Saturation field of competing exchange on a modulated simple cubic lattice, J = (1, 0.4, −1, 1)

Spins 1/2 sit on an infinite simple cubic lattice with a periodic pattern of couplings. Its 3D cell has four sites (A1, A2, B1, B2), and B1(1,0,0) is B1 shifted by (1,0,0) cells. Each cell's twelve bonds form four symmetry classes:
class 1, J₁ = 1: A1–A2 (making dimers)
class 2, J₂ = 0.4: A1–B1, A1–B1(1,0,0), A1–B1(0,−1,0), A1–B1(1,−1,0), A2–B2, A2–B2(1,0,0), A2–B2(0,−1,0), A2–B2(1,−1,0) (making sheets)
class 3, J₃ = −1: B1–B2 (making dimers)
class 4, J₄ = 1: A1–B2(0,−1,−1), A2–B1(1,0,1) (making dimers)
H = Σ J Sᵢ·Sⱼ − h Σ Sᶻᵢ counts each bond once, with ħ = 1. Bound h*, the least h at which the fully polarized state is a ground state.

Bounds are rounded outwards (lower ones down, upper ones up), and a tiny safety margin can shift even round values. Gaps come from the printed bounds.

Let p₁, p₂, p₃, p₄ average the singlet projector Π = 1/4 − S·S by class, and n average ν = 1/2 − Sᶻ. A cell's energy exceeds the polarized state's by −p₁ − 3.2 p₂ + p₃ − 2p₄ + 4hn. Since 0 ≤ Πᵢⱼ ≤ νᵢ + νⱼ, and the antiferromagnetic couplings sum to 3.6 at A1 and 2.6 at B1, h* ≤ 3.6.

Give a magnon, or one flipped spin, the amplitudes u = −2, 2, 1, −1 on A1, A2, B1, B2, changing sign with each step along the third axis. A bond's Π is then (Δu)²/2, and by class Σ(Δu)² is 16, 8 × 3² = 72, 4 and 2 × 3² = 18. So h* ≥ (16 + 0.4 × 72 − 4 + 18)/(2 × 10) = 147/50 = 2.94.

A search for compact bound states of two, three or four magnons found none that beats one magnon.

Spread the coefficients of −p₁ − 3.2 p₂ + p₃ − 2p₄ + 4hn over a cluster to make an operator W, perhaps with added terms whose weights cancel over equivalent places. If W ≥ 0, then summing its symmetry copies shows that no state lies below the polarized one, so h* ≤ h. Here is one of 9 clusters tried with tuned weights, the best trade-off of bound and simplicity in its size range:
I, a square with two of its 16 neighbours: A1, A2, B2, B1, A1(0,1,1), A2(−1,0,−1)
The table has the best h at which a search by Newton's method certified each, to 0.001, with the number of free weights in brackets.
cluster | sites | equal weights | tuned weights | added pair terms | added three-site terms | gap relative to 2.940 | seconds
I | 6 | 3.967 | 2.941 (1) | none free | none free | 0.034% | 0.5

At h = 2.95, number the sites of I from 1 to 6 and share out these weights evenly:
Π, class 1, total −1: −1 over 1–2
Π, class 2, total −3.2: −3.2 over 1–4, 2–3
Π, class 3, total 1: 1 over 3–4
Π, class 4, total −2: −2 over 3–5, 4–6
ν, A sites, total 5.9: 4.4 over 1, 2; 1.5 over 5, 6
ν, B sites, total 5.9: 5.9 over 3, 4
With 1 to 6 flipped spins, W's lowest levels are 0.0055, 0.062, 0.51, 2.4, 7.1, 12. Interval Cholesky factorization proves W ≥ 0.0054 outside the polarized state, where it vanishes, so h* ≤ 2.95. The table's 2.941 comes from a separate certificate at that h, with the weights tuned to seven decimals.

The best upper bound is the table's entry for I with tuned weights, whose certificate isn't printed. So 2.940 ≤ h* ≤ 2.941. The two sides are only 0.001 apart.